41 particles with the Coulomb repulsion 1/r in a periodic 2D cell

41 identical classical particles lie in a periodic cell of area 41, which is a 1 : 3 rectangle. They and their images interact by v(r) = 1/r, in a uniform neutralizing background. Enclose e₀, the least value of the energy per particle e.

Bounds, including those on the frustration, are rounded outwards (lower ones down, upper ones up) after allowing for numerical error, which can move even a round value. Gaps come from the printed bounds.

The edges are 3.697, 11.091, and the wave exp(2πik·x) with indices (n₁ n₂) has k² = q/123, where q = 9n₁² + n₂². Take Ewald's split v = s + w with s = erfc(√π r)/r, and let a hat denote the Fourier transform. Then e = b + ½ Σ s(r) + ½ Σ m ŵ(k). The first sum is over a particle's partners and images, averaged over particles, and the second over k ≠ 0, with m = |Σ exp(2πik·x)|²/1681. The constant is b = [−ŝ(0) − w(0)]/2 = −2. Both sums are nonnegative, so e₀ ≥ −2.0001.

A Bravais lattice fits if its reciprocal basis has integer indices with determinant ±41. The best found are:
basis | q | first three r (partners) | ½ Σ s | ½ Σ m ŵ | e, at most
(1 11) (3 −8) | 130, 145 | 1.028 (2), 1.086 (2), 1.115 (2) | 0.02033 | 0.02033 | −1.95934
(2 −9) (3 7) | 117, 130 | 0.975 (2), 1.028 (2), 1.364 (2) | 0.0252 | 0.0252 | −1.9496
(1 10) (4 −1) | 109, 145 | 0.941 (2), 1.086 (2), 1.282 (2) | 0.0265 | 0.0265 | −1.9470
(3 −5) (1 12) | 106, 153 | 0.928 (2), 1.115 (2), 1.253 (2) | 0.02753 | 0.02753 | −1.9449
None of 304 numerical descents beats the first.

Following Delsarte and Yudin, move a function g(x) = Σ g_k cos(2πk·x)/41 from the first sum to the second. Both stay nonnegative if g lies below s summed over images and g_k ≥ −ŵ(k), and the bound rises by [g₀ − g(0)]/2. Linear programs find g, and Taylor bounds on boxes prove the inequality. Gaps are relative to the 0.0407 between b and the upper bound. Unused waves have g_k = 0, so their ½ Σ m ŵ is dropped, which is listed for the best trial on the same scale. The relaxed (dual) optimum can give an unused wave an impossible m ≤ −0.002, and the first with k² < 5.5 is named.
q up to | waves | lower bound | gap | dropped | violated | seconds
40 | 44 | −1.9965 | 91% | 50% | m(1 6) = −0.30 | 0.3
82 | 84 | −1.9846 | 62% | 50% | m(2 7) = −0.69 | 0.5
136 | 140 | −1.9801 | 51% | 26% | m(4 5) = −0.19 | 1.2
274 | 290 | −1.96059 | 3.1% | under 0.1% | m(0 17) = −0.073 | 0.6
409 | 432 | −1.96019 | 2.1% | under 0.1% | m(5 14) = −0.0082 | 2.5
613 | 652 | −1.96018 | 2.1% | under 0.1% | m(0 25) = −0.068 | 4.6
So −1.96018 ≤ e₀ ≤ −1.95934.

Some waves of the best certificate, with m averaged over those related by symmetry (uncertified; 0 means zero within the solvers' tolerance):
indices | number | q | k | ŵ | ŵ + g_k | m, relaxed | m, trial
(0 1) | 2 | 1 | 0.090 | 9.11 | 9.15 | 0 | 0
(0 2) | 2 | 4 | 0.180 | 3.61 | 3.65 | 0 | 0
(0 3) | 2 | 9 | 0.271 | 1.84 | 1.87 | 0 | 0
(1 10) | 4 | 109 | 0.941 | 0.0194 | 0.00456 | 0 | 0
(2 9) | 4 | 117 | 0.975 | 0.0149 | 0.0024 | 0 | 0
(3 6) | 4 | 117 | 0.975 | 0.0149 | 0.0018 | 0 | 0
(0 11) | 2 | 121 | 0.992 | 0.0130 | 0.0015 | 0 | 0
(1 11) | 4 | 130 | 1.028 | 0.00970 | 9.5×10⁻⁵ | 0 | 0.50
(3 7) | 4 | 130 | 1.028 | 0.00970 | 0.00016 | 0 | 0
(2 10) | 4 | 136 | 1.052 | 0.00798 | 0 | 0.70 | 0
(0 12) | 2 | 144 | 1.082 | 0.00618 | 0 | 0.0098 | 0
(4 0) | 2 | 144 | 1.082 | 0.00618 | 0 | 0.82 | 0
(3 8) | 4 | 145 | 1.086 | 0.00598 | 0 | 0.035 | 0.50
(4 1) | 4 | 145 | 1.086 | 0.00598 | 0 | 0.017 | 0
(4 2) | 4 | 148 | 1.097 | 0.00544 | 0 | 0.067 | 0
(1 12) | 4 | 153 | 1.115 | 0.00464 | 0 | 0.028 | 0
(4 3) | 4 | 153 | 1.115 | 0.00464 | 0 | 0.0029 | 0.50
(2 11) | 4 | 157 | 1.130 | 0.00409 | 0 | 0.24 | 0
(4 4) | 4 | 160 | 1.141 | 0.00373 | 0.00012 | 0 | 0
(3 9) | 4 | 162 | 1.148 | 0.00350 | 0.00058 | 0 | 0
(2 19) | 4 | 397 | 1.797 | 3.72×10⁻⁶ | 0.00020 | 0 | 0.50
Over all waves, and from unrounded values, the trial's ½ Σ (ŵ + g_k) m is 39% of the gap, with 24% from (2 19), and its pairs' s − g is the rest.

The infinite triangular crystal has e = −1.960516. This cell provably frustrates it, by between 0.00033 and 0.0012 per particle.